Temple's inequality for hard-core bosons on a graph of five sites and five bonds

The bonds ⟨ij⟩ are 1–2, 2–3, 2–4, 3–4, 4–5. N bosons, at most one to a site, have H = Σ [V nᵢnⱼ − t(bᵢ†bⱼ + bⱼ†bᵢ)]. Enclose the lowest eigenvalue E₀ for
  (a) N = 3; t = 1; V = −1
  (b) N = 3; t = 3 on 1–2, 4–5 and 1 elsewhere; V = 8 on 2–3, 3–4 and 2 elsewhere
  (c) N = 3; t = 1 on 2–4 and 2 elsewhere; V = 2 on 1–2, 4–5 and 3 elsewhere

Bounds on energies and overlaps are rounded outwards (lower ones down, upper ones up). Percentages come from the rounded numbers as printed.

(a) No off-diagonal element is positive, so by Perron–Frobenius some ground state is nonnegative and has every symmetry. Up to the site permutation (1 5)(2 4), the amplitudes (with their weights) are ψ₁ on 11100 (2), ψ₂ on 11010 (2), ψ₃ on 11001 (2), ψ₄ on 10110 (2), ψ₅ on 10101 (1), ψ₆ on 01110 (1). The weight w counts the configurations that share an amplitude. H is symmetric for the squared norm Σ wψ², and ⟨H⟩ = Σ wψ(Hψ)/Σ wψ². On the amplitudes, H acts as
  (Hψ)₁ = −2ψ₁ − ψ₂ − ψ₄
  (Hψ)₂ = −ψ₁ − 2ψ₂ − ψ₃ − ψ₄
  (Hψ)₃ = −ψ₂ − 2ψ₃ − ψ₅
  (Hψ)₄ = −ψ₁ − ψ₂ − ψ₄ − ψ₅ − ψ₆
  (Hψ)₅ = −2ψ₃ − 2ψ₄
  (Hψ)₆ = −2ψ₄ − 3ψ₆

Delete row and column 4. What is left maps (2, 3, 3, 2, 1) to (−7, −11, −11, −6, −3), so none of its levels is below the smallest entry-by-entry ratio of the second vector to the first (Barta). By interlacing, the second level of these equations is at least β = −11/3. Then ⟨(H − E₀)(H − β)⟩ ≥ 0 gives E₀ ≥ ⟨H⟩ − σ²/(β − ⟨H⟩), for a state of variance σ² with ⟨H⟩ < β (Temple), while E₀ ≤ ⟨H⟩.

ψ = (2, 3, 2, 3, 2, 4) has Hψ = (−10, −13, −9, −14, −10, −18), and
  ⟨ψ|ψ⟩ = 8 + 18 + 8 + 18 + 4 + 16 = 72
  ⟨ψ|Hψ⟩ = −40 − 78 − 36 − 84 − 20 − 72 = −330
  ⟨Hψ|Hψ⟩ = 200 + 338 + 162 + 392 + 100 + 324 = 1516
So ⟨H⟩ = −330/72 = −55/12 ≤ −4.5833 and σ² = 1516/72 − (330/72)² ≈ 0.0486. In terms of the three sums, Temple's bound is (β⟨ψ|Hψ⟩ − ⟨Hψ|Hψ⟩)/(β⟨ψ|ψ⟩ − ⟨ψ|Hψ⟩), so E₀ ≥ [−(11/3)·(−330) − 1516]/[−(11/3)·72 + 330] = −51/11 ≥ −4.6364.

ψ = (8, 10, 7, 11, 8, 14) has Hψ = (−37, −46, −32, −51, −36, −64), and
  ⟨ψ|ψ⟩ = 128 + 200 + 98 + 242 + 64 + 196 = 928
  ⟨ψ|Hψ⟩ = −592 − 920 − 448 − 1122 − 288 − 896 = −4266
  ⟨Hψ|Hψ⟩ = 2738 + 4232 + 2048 + 5202 + 1296 + 4096 = 19612
So ⟨H⟩ = −4266/928 = −2133/464 ≤ −4.5969 and σ² = 19612/928 − (4266/928)² ≈ 0.0014. Then E₀ ≥ [−(11/3)·(−4266) − 19612]/[−(11/3)·928 + 4266] = −1191/259 ≥ −4.5985. This state's squared overlap with the ground state is at least (β − ⟨H⟩)/(β − E₀) (Eckart), and so by the lower bound at least 0.998.

Hence −4.5985 ≤ E₀ ≤ −4.5969, a gap of 0.10% of the trial energy's depth below the best unsymmetrized configuration (at −3). Numerically (uncertified) E₀ ≈ −4.59738, so the lower bound has 70% of the slack.

(b) Now
  (Hψ)₁ = 10ψ₁ − ψ₂ − ψ₄
  (Hψ)₂ = −ψ₁ + 4ψ₂ − 3ψ₃ − ψ₄
  (Hψ)₃ = −3ψ₂ + ψ₃ − ψ₅
  (Hψ)₄ = −ψ₁ − ψ₂ + 8ψ₄ − 3ψ₅ − 3ψ₆
  (Hψ)₅ = −2ψ₃ − 6ψ₄
  (Hψ)₆ = −6ψ₄ + 18ψ₆

Delete row and column 5. What is left maps (1, 3, 4, 1, 1) to (6, −2, −5, 1, 12), so β = −5/4.

ψ = (0, 1, 2, 1, 4, 0) has Hψ = (−2, −3, −5, −5, −10, −6), and
  ⟨ψ|ψ⟩ = 2 + 8 + 2 + 16 = 28
  ⟨ψ|Hψ⟩ = −6 − 20 − 10 − 40 = −76
  ⟨Hψ|Hψ⟩ = 8 + 18 + 50 + 50 + 100 + 36 = 262
So ⟨H⟩ = −76/28 = −19/7 ≤ −2.7142 and σ² = 262/28 − (76/28)² ≈ 1.9898. Then E₀ ≥ [−(5/4)·(−76) − 262]/[−(5/4)·28 + 76] = −167/41 ≥ −4.0732.

ψ = (1, 4, 7, 5, 15, 1) has Hψ = (1, −11, −20, −13, −44, −12), and
  ⟨ψ|ψ⟩ = 2 + 32 + 98 + 50 + 225 + 1 = 408
  ⟨ψ|Hψ⟩ = 2 − 88 − 280 − 130 − 660 − 12 = −1168
  ⟨Hψ|Hψ⟩ = 2 + 242 + 800 + 338 + 1936 + 144 = 3462
So ⟨H⟩ = −1168/408 = −146/51 ≤ −2.8627 and σ² = 3462/408 − (1168/408)² ≈ 0.2900. Then E₀ ≥ [−(5/4)·(−1168) − 3462]/[−(5/4)·408 + 1168] = −143/47 ≥ −3.0426. This state's squared overlap with the ground state is at least 0.899.

Hence −3.0426 ≤ E₀ ≤ −2.8627, a gap of 6.3% of the trial energy's depth below the best unsymmetrized configuration (at 0). Numerically E₀ ≈ −2.8794, so the lower bound has 91% of the slack.

(c) Now
  (Hψ)₁ = 5ψ₁ − 2ψ₂ − ψ₄
  (Hψ)₂ = −2ψ₁ + 5ψ₂ − 2ψ₃ − 2ψ₄
  (Hψ)₃ = −2ψ₂ + ψ₃ − 2ψ₅
  (Hψ)₄ = −ψ₁ − 2ψ₂ + 3ψ₄ − 2ψ₅ − 2ψ₆
  (Hψ)₅ = −4ψ₃ − 4ψ₄
  (Hψ)₆ = −4ψ₄ + 9ψ₆

Delete row and column 5. What is left maps (1, 2, 2, 2, 1) to (−1, 0, −2, −1, 1), so β = −1.

ψ = (0, 1, 2, 2, 4, 1) has Hψ = (−4, −3, −8, −6, −16, 1), and
  ⟨ψ|ψ⟩ = 2 + 8 + 8 + 16 + 1 = 35
  ⟨ψ|Hψ⟩ = −6 − 32 − 24 − 64 + 1 = −125
  ⟨Hψ|Hψ⟩ = 32 + 18 + 128 + 72 + 256 + 1 = 507
So ⟨H⟩ = −125/35 = −25/7 ≤ −3.5714 and σ² = 507/35 − (125/35)² ≈ 1.7306. Then E₀ ≥ [125 − 507]/[−35 + 125] = −191/45 ≥ −4.2445.

ψ = (2, 4, 8, 7, 16, 2) has Hψ = (−5, −14, −32, −25, −60, −10), and
  ⟨ψ|ψ⟩ = 8 + 32 + 128 + 98 + 256 + 4 = 526
  ⟨ψ|Hψ⟩ = −20 − 112 − 512 − 350 − 960 − 20 = −1974
  ⟨Hψ|Hψ⟩ = 50 + 392 + 2048 + 1250 + 3600 + 100 = 7440
So ⟨H⟩ = −1974/526 = −987/263 ≤ −3.7528 and σ² = 7440/526 − (1974/526)² ≈ 0.0606. Then E₀ ≥ [1974 − 7440]/[−526 + 1974] = −2733/724 ≥ −3.7749. This state's squared overlap with the ground state is at least 0.992.

Hence −3.7749 ≤ E₀ ≤ −3.7528, a gap of 0.59% of the trial energy's depth below the best unsymmetrized configuration (at 0). Numerically E₀ ≈ −3.7613, so the lower bound has 62% of the slack.